A bulk donor with spin–orbit coupling along one axis, in a Zeeman field

In effective atomic units, H = ½p² + 0.6σ_yp_z − ½σ_z − 1/r, with Pauli matrices σ. Enclose E, the second level with L_z = m = 0 and even parity under z → −z combined with σ_z, in the 3D continuum.

Bounds are rounded outwards (lower ones down, upper ones up). Gaps and percentages come from the printed numbers.

Without the attraction, H₀ has the lowest band ½p² − √((0.6p_z)² + 0.5²). At its minimum the spin lies along the field, and the energy is E₀ = −0.5.

Giving 0.26p² to the attraction puts its second level in this sector, n = 2, at −0.125/0.52. Then the band of H₀ − 0.26p² starts at −0.6²/0.96 − 0.48·0.5²/0.72 = −13/24. Together, E ≥ −0.7821.

To prove E ≥ ε, show that H − ε has at most one negative eigenvalue. For a share t of the kinetic energy, write H − ε = [t(p² + λ²)/2 − 1/r] + W. The bracket is diagonal in the Sturmians, which are Coulomb functions with the common exponent λ and ⟨1/r⟩ = 1. Its entries are tλn − 1, with n = radial nodes + ℓ + 1, so only the first few are negative. If W ≥ 0, then W ≥ WP(PWP)⁻¹PW for any projector P (Aronszajn), and with P on a few Sturmians that leaves a finite matrix.

Now P takes all Sturmians with n ≤ N. The upper bound is Rayleigh–Ritz's in the same shells, with its own λ, and both are checked in interval arithmetic.
N | functions | λ | t | lower | upper | gap/binding | seconds, given λ
2 | 3 | 1 | 0.42 | −0.722 | −0.625 | 0.62 | 0.01
3 | 6 | 0.75 | 0.48 | −0.6631 | −0.6515 | 0.074 | 0.009
5 | 15 | 0.75 | 0.47 | −0.65637 | −0.65601 | 0.0023 | 0.009
7 | 28 | 0.75 | 0.47 | −0.6561910 | −0.6561816 | 6.0e-5 | 0.01
10 | 55 | 1 | 0.31 | −0.656186322 | −0.656186290 | 2.0e-7 | 0.01
The binding energy obeys 0.156186290 ≤ E₀ − E ≤ 0.156186322, and relative gaps use its lower end. The earlier lower bound falls short of the best upper one by 81% (shared kinetic energy).

Keeping only the lowest angular momenta, at N = 7 and the same λ, with t searched afresh:
max ℓ | its weight in ψ at N = 10 (uncertified) | lower | upper
0 | 0.9341 | −0.731 | −0.624
1 | 0.0305 | −0.6652 | −0.6490
2 | 0.0323 | −0.6599 | −0.6544
3 | 0.0019 | −0.65639 | −0.65584
4 | 0.0011 | −0.656261 | −0.656126

The best Ritz function's moments (uncertified) are ⟨1/r⟩ ≈ 0.290, ⟨r⟩ ≈ 4.85, ⟨σ_yp_z⟩ ≈ −0.145 and ⟨σ_z⟩ ≈ 0.935.

Other levels, bounded the same way:
sector | level | lower | upper | level − E ≥ | ≤
m = 0, odd parity | 1 | −0.73128 | −0.73127 | −0.07510 | −0.07508
m = 1, even parity | 1 | −0.64632 | −0.64631 | 0.00986 | 0.00988
m = 1, odd parity | 1 | −0.58389 | −0.58388 | 0.07229 | 0.07231
m = 0, even parity | 1 | −1.07319 | −1.07318 | −0.41701 | −0.41699

Varying a factor on the coupling:
factor | E₀ | binding at least | at most
0.3 | −0.5 | 0.12704 | 0.12705
0.7 | −0.5 | 0.13766 | 0.13767
1 | −0.5 | 0.15618 | 0.15619
1.4 | −0.5300 | 0.18655 | 0.18656